A sum of squares for three coupled anharmonic coordinates

(a) A particle in three dimensions has H = −∇² + V with V = x²z²/4 + 9y⁴ + 4y²z² + z⁴/2 + 9x² − xy/4 (ħ²/2m = 1). E₀ is its lowest energy. Enclose E₀ between a sum of squares and a Gaussian.
(b) As in (a), with V = x²z²/4 + 9y⁴ + 4y²z² + 2z⁴ + 9x² − xy/4.
(c) As in (a), with V = x²z²/4 + 9y⁴ + 4y²z² + 4z⁴ + 9x² − xy/4.

Bounds are rounded outwards (lower ones down, upper ones up). Gaps and percentages come from the rounded numbers as printed.

(a) For any real vector field W, H = ΣAᵢ†Aᵢ + U with Aᵢ = ∂ᵢ + Wᵢ and U = V + div W − |W|². So E₀ ≥ min U.

W = (x, y, z) has div W = 3 and |W|² = x² + y² + z², so
  U = x²z²/4 + 9y⁴ + 4y²z² + z⁴/2 + 8x² − xy/4 − y² − z² + 3
    = 9(y² + z²/9 − 1/9)² + (7/18)(z² − 1)² + x²z²/4 + 2y²z² + 8(x − y/64)² + 511y²/512 + 5/2
and E₀ ≥ 5/2 = 2.5.

W = (35x/12, 9y/4, 13z/12) has div W = 25/4 and |W|² = 1225x²/144 + 81y²/16 + 169z²/144, so
  U = x²z²/4 + 9y⁴ + 4y²z² + z⁴/2 + 71x²/144 − xy/4 − 81y²/16 − 169z²/144 + 25/4
    = 9(y² + 2z²/9 − 85/288)² + (1/18)(z² + 1/16)² + x²z²/4 + (71/144)(x − 18y/71)² + 31y²/142 + 5597/1024
and E₀ ≥ 5597/1024 > 5.465.

Upper bound. Let ψ² be Gaussian with covariance C = [[α, κ, 0], [κ, β, 0], [0, 0, δ]] and mean 0, so that its kinetic energy is tr C⁻¹/4. Here ⟨V⟩ = αδ/4 + 27β² + 4βδ + 3δ²/2 + 9α − κ/4. With α = 1/6, β = 1/6, δ = 1/3 and κ = 0, E₀ ≤ (3/2 + 3/2 + 3/4) + (1/72 + 3/4 + 2/9 + 1/6 + 3/2) = 461/72 < 6.403.

So 5.465 ≤ E₀ ≤ 6.403, a gap of 15% of the zero-point energy. Numerically (uncertified) E₀ ≈ 6.3345. On the same scale the lower bounds 2.500 and 5.465 miss it by 61% and 14%, and the upper by 1.1%.

(b) W = (2x, 2y, 2z) has div W = 6 and |W|² = 4x² + 4y² + 4z², so
  U = x²z²/4 + 9y⁴ + 4y²z² + 2z⁴ + 5x² − xy/4 − 4y² − 4z² + 6
    = 9(y² + 2z²/9 − 5/18)² + (14/9)(z² − 13/14)² + x²z²/4 + 5(x − y/40)² + 319y²/320 + 111/28
and E₀ ≥ 111/28 > 3.964.

W = (35x/12, 9y/4, 3z/2) has div W = 20/3 and |W|² = 1225x²/144 + 81y²/16 + 9z²/4, so
  U = x²z²/4 + 9y⁴ + 4y²z² + 2z⁴ + 71x²/144 − xy/4 − 81y²/16 − 9z²/4 + 20/3
    = 9(y² + 2z²/9 − 85/288)² + (14/9)(z² − 11/32)² + x²z²/4 + (71/144)(x − 18y/71)² + 31y²/142 + 17507/3072
and E₀ ≥ 17507/3072 > 5.698.

Upper bound. Here ⟨V⟩ = αδ/4 + 27β² + 4βδ + 6δ² + 9α − κ/4. With α = 1/6, β = 1/6, δ = 1/4 and κ = 0, E₀ ≤ (3/2 + 3/2 + 1) + (1/96 + 3/4 + 1/6 + 3/8 + 3/2) = 653/96 < 6.803.

So 5.698 ≤ E₀ ≤ 6.803, a gap of 16% of the zero-point energy. Numerically (uncertified) E₀ ≈ 6.7366. On the same scale the lower bounds 3.964 and 5.698 miss it by 41% and 15%, and the upper by 0.99%.

(c) W = (2x, 2y, 2z) has div W = 6 and |W|² = 4x² + 4y² + 4z², so
  U = x²z²/4 + 9y⁴ + 4y²z² + 4z⁴ + 5x² − xy/4 − 4y² − 4z² + 6
    = 9(y² + 2z²/9 − 5/18)² + (32/9)(z² − 13/32)² + x²z²/4 + 5(x − y/40)² + 319y²/320 + 151/32
and E₀ ≥ 151/32 > 4.71.

W = (29x/10, 11y/5, 17z/10) has div W = 34/5 and |W|² = 841x²/100 + 121y²/25 + 289z²/100, so
  U = x²z²/4 + 9y⁴ + 4y²z² + 4z⁴ + 59x²/100 − xy/4 − 121y²/25 − 289z²/100 + 34/5
    = 9(y² + z²/6 − 163/600)² + (15/4)(z² − 83/300)² + x²z²/4 + y²z² + (59/100)(x − 25y/118)² + 111y²/4720 + 87731/15000
and E₀ ≥ 87731/15000 > 5.84.

Upper bound. Here ⟨V⟩ = αδ/4 + 27β² + 4βδ + 12δ² + 9α − κ/4. With α = 3/20, β = 3/20, δ = 1/5 and κ = 0, E₀ ≤ (5/3 + 5/3 + 5/4) + (3/400 + 243/400 + 3/25 + 12/25 + 27/20) = 4289/600 < 7.15.

So 5.84 ≤ E₀ ≤ 7.15, a gap of 19% of the zero-point energy. Numerically (uncertified) E₀ ≈ 7.047. On the same scale the lower bounds 4.71 and 5.84 miss it by 33% and 17%, and the upper by 1.5%.